Cutting a C₁₄H₁₄ non-Kekulé diradical with one hexagon into fragments: lower bounds in the extended Hubbard model

The molecule is C₁₄H₁₄, with the SMILES [CH2]C(=C)C1=CC(=C)C(=C)C(C([CH2])=C)=C1. Its 14 carbons, numbered in that order, have one π orbital each, and the 14 bonds are 1–2–3, 4–5–6–7, 8–9, 10–11–12, 2–4, 4–14, 6–8, 8–10, 10–14 and 11–13. The Hamiltonian is H = −t Σ hᵢⱼ + U Σ nᵢ↑nᵢ↓ + V Σ (nᵢ − 1)(nⱼ − 1), where hᵢⱼ = Σσ (c†ᵢσ cⱼσ + h.c.) hops along a bond. Here t = 1, U = 4 and V = 1.5 on the bonds, so energies are in units of t.

We bound E₀, the lowest energy of this finite lattice model with 14 π electrons, using interacting pieces of at most six atoms.

Bounds are rounded outwards (lower ones down, upper ones up, after a tiny safety margin that can shift even round values). Gaps and percentages come from the printed numbers.

From above, the best determinant found, with Sᶻ = 1, gives −8.676 and a matrix-product state of bond dimension 200 gives E₀ ≤ −9.734, with a hopping energy of −14.4. For a lower bound, put xᵢ = nᵢ − 1 and qᵢ = xᵢ²/2. Since Σxᵢ = 0, the on-site terms equal 4Σqᵢ. If H is cut into pieces, E₀ is at least the sum of their lowest eigenvalues, each taken over all electron numbers N and spins S (Anderson's bound).

Start with the bonds. Each term is shared equally among those of the 14 pieces that contain it. Like pieces share a row.

piece | how many | N, S | energy ≥
−h₁₂ + 4q₁ + (4/3)q₂ + (3/2)x₁x₂ | 6 | 2, 0 | −1.5001
−h₂₄ + (4/3)(q₂ + q₄) + (3/2)x₂x₄ | 4 | 2, 0 | −2.0851
−h₄₅ + (4/3)q₄ + 2q₅ + (3/2)x₄x₅ | 4 | 2, 0 | −1.9185

So E₀ ≥ −6×1.5001 − 4×2.0851 − 4×1.9185 = −25.0150. The pieces' ground states disagree: ⟨q₂⟩ is 0.180 in {1, 2} but 0.260 in {2, 4} (the symmetry-averaged trial state has 0.166). Moving a little of a term to the piece where it contributes the higher energy raises the sum.

The next table tunes the shares, then adds a free-electron piece that spans the whole graph (its minimum is −Σ|one-electron levels|), and then lets overlapping pieces trade terms Sᵢ·Sⱼ, xᵢxⱼ and longer hops that cancel in the sum. A piece that lies inside a larger one is dropped. A linking piece is a bond that those rings miss, with its neighbours if that makes at most six.

pieces | how many | atoms in each | equal | tuned | free piece | trades | gap/hopping energy | seconds
bonds | 14 | 2 | −25.02 | −24.72 | −15.42 | −15.42 | 39% | 1.2
stars (an atom and its neighbours) | 8 | 3–4 | −12.79 | −10.82 | −10.82 | −10.79 | 7.3% | 2.4
connected triples | 20 | 3 | −15.69 | −14.04 | −13.09 | −13.01 | 23% | 5.0
hexagons with linking pieces | 5 | 4–6 | −11.99 | −10.54 | −10.54 | −10.47 | 5.1% | 19
connected sets of four | 30 | 4 | −15.86 | −10.81 | −10.81 | −10.67 | 6.5% | 21
bonds with all their neighbours | 8 | 5–6 | −12.86 | −10.50 | −10.50 | −10.28 | 3.8% | 31

For the bonds with all their neighbours, the three steps remove 75%, 0% and 7% of the equal shares' gap.

Here is a whole certificate on the bonds with all their neighbours, with the shares from the column “tuned” rounded. Two pieces are left with no terms. A piece's slack is its mean in the trial state less its bound.

piece | copies | N, S | energy ≥ | slack
−(h₁₂ + h₂₃) − 0.7h₂₄ − 0.2(h₄₅ + h₄,₁₄) + 4(q₁ + q₂ + q₃) + 1.4q₄ + 0.1(q₅ + q₁₄) + 1.5(x₁x₂ + x₂x₃) + 1.1x₂x₄ + 0.3x₄x₅ + 0.4x₄x₁₄ | 1 | 5, 1/2 or 7, 1/2 | −2.258 | 0.093
−0.3h₂₄ − 0.5h₄₅ − 0.8h₄,₁₄ − 0.4h₁₀,₁₄ + 2.4q₄ + 0.8q₅ + 0.3q₁₀ + 3.6q₁₄ + 0.4x₂x₄ + 0.6x₄x₅ + 1.1x₄x₁₄ + 0.7x₁₀x₁₄ | 1 | 4, 0 or 6, 0 | −1.602 | 0.256
−0.3h₄₅ − 0.8(h₅₆ + h₆₇) − 0.4h₆₈ + 0.2q₄ + 3q₅ + 2.9q₆ + 3.1q₇ − 0.1q₈ + 0.6x₄x₅ + 1.2x₅x₆ + 1.1x₆x₇ + 0.5x₆x₈ | 1 | 5, 1/2 | −1.771 | 0.151
−0.2(h₅₆ + h₆₇ + h₈,₁₀) − 0.3(h₆₈ + h₈₉) + 0.1q₅ + 1.1(q₆ + q₉) + 0.9q₇ + 1.2q₈ − 0.1q₁₀ + 0.3x₅x₆ + 0.4x₆x₇ + 0.5(x₆x₈ + x₈x₉) + 0.2x₈x₁₀ | 1 | 6, 0 | −0.963 | 0.086
−0.3(h₆₈ + h₁₀,₁₄) − 0.7h₈₉ − 0.6h₈,₁₀ − 0.2h₁₀,₁₁ + 2.8q₈ + 2.9q₉ + 2q₁₀ + 0.1q₁₁ + 0.2q₁₄ + 0.5(x₆x₈ + x₁₀x₁₄) + x₈x₉ + 0.9x₈x₁₀ + 0.3x₁₀x₁₁ | 1 | 6, 0 | −1.551 | 0.123
−0.2h₈,₁₀ − 0.8h₁₀,₁₁ − 0.3h₁₀,₁₄ − (h₁₁,₁₂ + h₁₁,₁₃) + 0.1(q₈ + q₁₄) + 1.8q₁₀ + 3.9q₁₁ + 4(q₁₂ + q₁₃) + 0.4x₈x₁₀ + 1.2x₁₀x₁₁ + 0.3x₁₀x₁₄ + 1.5(x₁₁x₁₂ + x₁₁x₁₃) | 1 | 6, 0 | −2.399 | 0.100

So E₀ ≥ −2.258 − 1.602 − 1.771 − 0.963 − 1.551 − 2.399 = −10.544. The slacks add up to 0.809, which is this certificate's gap up to rounding, and 32% of that lies in the piece on {2, 4, 5, 10, 14}. The best entry in the table of all the cuts gives −10.28 ≤ E₀ ≤ −9.734.